Free energy of a mixed-spin Heisenberg cluster of five sites

Quantum spins a, b, c, d of size 2 and e of size 5/2 have H = ΣJ S·S′ = a·e + b·e + c·e + d·e − c·d. With ħ and Boltzmann's constant 1, bound F = −T ln Z at T = 4.

Bounds are rounded outwards (lower ones down, upper ones up), and the gaps between them come from the printed numbers.

There are 5⁴ × 6 = 3750 states. With X = S(S + 1) = 6 and 35/4, the means mₙ of Hⁿ over them are m₁ = 0, m₂ = ΣJ²XX′/3 = (4×6×(35/4) + 6²)/3 = 82 and, with one triangle, cde, m₃ = (2/3)ΣΠ(JX) − ΣJ³XX′/6 = (2/3)(−315) − 174/6 = −239. Exact integer traces give the next ones as 178367/10, −578311/4, 236282289/40, −6493882857/80.

Adding angular momenta, e·(a + b + c + d) ≥ −45/2 and −c·d ≥ −4, so H ≥ −53/2. Likewise e·(a + b + c + d) ≤ 20 and −c·d ≤ 6, so H ≤ 26.

Z/3750 is the mean over the spectrum of φ(x) = exp(−(1/4)x), whose derivatives alternate in sign. A Gauss, Radau or Lobatto rule replaces the spectrum by a few weighted nodes with the same first K moments. It fixes none, one or both of those two ends as nodes, and the others are the roots of an orthogonal polynomial. By Hermite's remainder it overestimates Z if it has a node at −53/2, and otherwise underestimates it.
K = 2: Radau gives (328/3137) φ(−53/2) + 0.8954 φ(164/53) ≈ 78.81 + 0.41, so F ≥ −50.407.
   Radau gives (338/379) φ(−41/13) + (41/379) φ(26) ≈ 1.962 + 0.0002, so F ≤ −35.614.
K = 3: Lobatto gives 0.06424 φ(−53/2) + 0.8813 φ(198/607) + 0.05442 φ(26) ≈ 48.42 + 0.81 + 8×10⁻⁵, so F ≥ −48.505.
   Gauss, from the roots of 82x² + 239x − 6724, gives 0.42056 φ(−10.629) + 0.5794 φ(7.715) ≈ 5.996 + 0.084, so F ≤ −40.138.
K = 4: Radau, from the roots of 31805x² − 104462x − 1997924, gives 0.026404 φ(−53/2) + 0.542341 φ(−6.4519) + 0.431255 φ(9.7363) ≈ 19.90 + 2.72 + 0.04, so F ≥ −45.401.
   Radau, from the roots of 39230x² + 307783x − 2606774, gives 0.305241 φ(−12.9692) + 0.67564 φ(5.124) + 0.019116 φ(26) ≈ 7.812 + 0.188 + 3×10⁻⁵, so F ≤ −41.235.
K = 5: Lobatto, from the roots of x² + 1.0761x − 64.240, gives 0.0191420 φ(−53/2) + 0.436977 φ(−8.5711) + 0.534357 φ(7.495) + 0.00952386 φ(26) ≈ 14.4274 + 3.7244 + 0.0820 + 1×10⁻⁵, so F ≥ −44.532.
   Gauss, from the roots of x³ + 7.00764x² − 197.096x − 335.626, gives 0.136922 φ(−17.2863) + 0.58434 φ(−1.6303) + 0.2787 φ(11.91) ≈ 10.3112 + 0.8784 + 0.0142, so F ≤ −42.583.
K = 6: Radau, from the roots of x³ − 1.6321x² − 168.72x + 207.10, gives 0.0109916 φ(−53/2) + 0.23577 φ(−12.806) + 0.5540 φ(1.224) + 0.1992 φ(13.21) ≈ 8.284 + 5.793 + 0.408 + 0.007, so F ≥ −43.613.
   Radau, from the roots of x³ + 12.573x² − 153.43x − 705.42, gives 0.09876 φ(−18.75) + 0.5232 φ(−3.779) + 0.3740 φ(9.956) + 0.004048 φ(26) ≈ 10.72 + 1.35 + 0.03 + 6×10⁻⁶, so F ≤ −42.890.

Twenty traces took 8 s. Gaps are relative to −T ln 3750 − F, which is 10.4 at the last row's midpoint, and some odd K are skipped.
K | F ≥ | F ≤ | gap
6 | −43.613 | −42.890 | 7.0%
7 | −43.445 | −43.186 | 2.5%
8 | −43.318 | −43.239 | 0.76%
9 | −43.301 | −43.279 | 0.21%
10 | −43.2907 | −43.2850 | 0.055%
12 | −43.28889 | −43.28860 | 0.0028%
14 | −43.2887994 | −43.2887893 | 9.7×10⁻⁵%
For the lower bound at K = 6, the bond-by-bond floor −32 gives −44.156.

The susceptibility has χT = tr M²e^(−H/T)/Z, with M = ΣSᶻ. The same rules bound that trace, on the spectrum weighted by M², and it is divided by the opposite bound on Z. The mean of M² over all states is ΣX/3 = 131/12, that of M²H is (2/9)ΣJXX′ = 116/3, and higher powers of H give 2109/2, 267907/60, 9100859/40, 30139219/240. With K = 12:
T | F ≥ | F ≤ | χT ≥ | χT ≤
16 | −134.361 | −134.360 | 8.899 | 8.900
8 | −71.304 | −71.303 | 7.882 | 7.883
4 | −43.289 | −43.288 | 8.111 | 8.113
2 | −32.76 | −32.72 | 9.74 | 10.13
1 | −29.23 | −28.84 | 8.10 | 16.31